The ground-state spin of spins 1 and 2 on a gyroelongated hexagonal bipyramid

Sites 1…12 have spin s = 1; sites 13, 14 have spin s = 2. H = Σ J Sᵢ·Sⱼ over 36 bonds:
J = 2 on the path 1–2–…–12, 1–6, 1–7, 1–8, 2–8, 2–9, 3–9, 3–10, 4–10, 4–11, 5–11, 5–12, 6–12, 7–12
J = 1 on 1–13, 2–13, 3–13, 4–13, 5–13, 6–13, 7–14, 8–14, 9–14, 10–14, 11–14, 12–14
Without diagonalizing, which total spin from 0 to 16 has the least energy E(S)? M is the total Sᶻ.

Bounds are rounded outwards (lower ones down, upper ones up). Differences and the percentage come from the printed bounds.

Lieb–Mattis fails on the loop 1–2–8–1, with its 3 antiferromagnetic bonds. A best collinear state turns 2, 4, 6, 7, 9, 11 down and frustrates 12 bonds, for an energy −72 + 2×24 = −24 and |M| = 4. Others tie with it at |M| = 0.

S(A) sums the spins on the sites A, and a ⊗ b → c gives the sizes of two spins and of their sum. In a coupled state Sᵢ acts as gᵢS(A) (projection theorem), with g = 1 at first. Joining A to B adds the energy K times the product S(A)·S(B), where K = Σ J gᵢgⱼ over the bonds between them:
  Align S(1,3,5) to 3: g = 1/3.
  Align S(2,4,6) to 3: g = 1/3.
  Align S(7,9,11) to 3: g = 1/3.
  Align S(8,10,12) to 3: g = 1/3.
  S(7,9,11) with S(8,10,12), 3 ⊗ 3 → 3: product (12 − 12 − 12)/2 = −6, K = 6×2×(1/3)×(1/3) = 4/3, energy −8; g scales by 1/2 and 1/2.
  S(7…12) with S₁₃, 3 ⊗ 2 → 5: product (30 − 12 − 6)/2 = 6, K = 0, energy 0; g scales by (12 + 6)/30 = 3/5 and 2/5.
  S(1,3,5) with S(2,4,6), 3 ⊗ 3 → 3: product (12 − 12 − 12)/2 = −6, K = 6×2×(1/3)×(1/3) = 4/3, energy −8; g scales by 1/2 and 1/2.
  S(1…6) with S₁₄, 3 ⊗ 2 → 5: product (30 − 12 − 6)/2 = 6, K = 0, energy 0; g scales by (12 + 6)/30 = 3/5 and 2/5.
  S(1…6,14) with S(7…13), 5 ⊗ 5 → 0: product (0 − 30 − 30)/2 = −30, K = 12×2×(1/10)×(1/10) + 12×1×(1/10)×(2/5) = 0.72, energy −21.6.
So min E ≤ −2×8 − 21.6 = −37.6, with S = 0. A matrix-product state certifies E(0) ≤ −41.442. Any sector with a lower bound above that is out.

Split H − 9M into solvable pieces and their symmetry images, whose minima add up to a lower bound. M′ is a piece's own M:
  (1/2) S₁·S₂ − (1/2)M′ is least at 1 ⊗ 1 → 0: (1/2)×(−2) − (1/2)×0 = −1 [12 images]
  (1/2) S(1,2,8)² − (5/3)M′ is least at spin 1: (1/2)×2 − (5/3)×1 = −2/3 [12 images]
  (1/4) S(1,2,13)² − (3/2)M′ is least at spin 2: (1/4)×6 − (3/2)×2 = −3/2 [12 images]
Bonds in several pieces get their full J: 1 + 2×1/2 = 2 on 1–2; 2×1 = 2 on 1–7; 2×1/2 = 1 on 1–13 (and bonds equivalent by symmetry). The pieces' fields total 3×5/3 + 2×3/2 + 2×1/2 = 9 on 1…12; 6×3/2 = 9 on 13, 14. Subtract the squares' s(s+1) terms, 66. The sum is −12×1 − 12×2/3 − 12×3/2 − 66 = −104, so at M = S, E(S) ≥ −104 + 9S. That reaches −41.442 at S ≈ 6.95, and excludes S ≥ 7.

A moment bound minimizes ⟨H⟩ requiring only ⟨O†O⟩ ≥ 0 for spin polynomials O of a given degree (at degree 3, scalars and vectors on connected sites), and that S² acts as S(S+1) in the moments used. Optimality adds two facts about a sector's lowest state: ⟨[H, Sᵢ·Sⱼ×Sₖ]⟩ = 0, and ⟨[O, [H, O]]⟩ ≥ 0 for O = Σ c Sᵢ·Sⱼ. Certified bounds on E(S) (costs are for S = 0), with a dash where one wasn't run:
S | multiplets | degree 1 (9 moments, <0.1 s) ≥ | degree 2 (231, 0.2 s) ≥ | + optimality (231, 0.4 s) ≥ | + degree 3 (2512, 12 s) ≥ | trial ≤
0 | 57,553 | −57.001 | −44.352 | −43.957 | −42.801 | −41.442
1 | 160,317 | −56.334 | −43.771 | −43.424 | −42.336 | −40.847
2 | 230,189 | −55.001 | −42.605 | −42.318 | −41.259 | –
3 | 257,194 | −53.001 | −40.829 | – | – | –
4 | 243,894 | −50.334 | −38.332 | – | – | –
5 | 202,499 | −47.001 | −34.969 | – | – | –
6 | 149,059 | −43.001 | −30.622 | – | – | –
The spins not listed are already excluded.

Degree 1 removes none; degree 2 removes S = 3 to 6; optimality removes none; degree 3 removes S = 2. E(0) is enclosed to 1.359 (3.3% of 41.442). The bounds don't decide between S = 0 and 1. The trial energy for S = 1 is 0.595 above that for 0, and E(1) is enclosed to 1.489.

Uncertified, symmetrized ⟨Sᵢ·Sⱼ⟩ at S = 0 in the last relaxation (trial state in brackets), for one bond of each symmetry class: −0.65 (−0.74) on 1–2, −0.56 (−0.43) on 1–7, −1.14 (−1.11) on 1–13.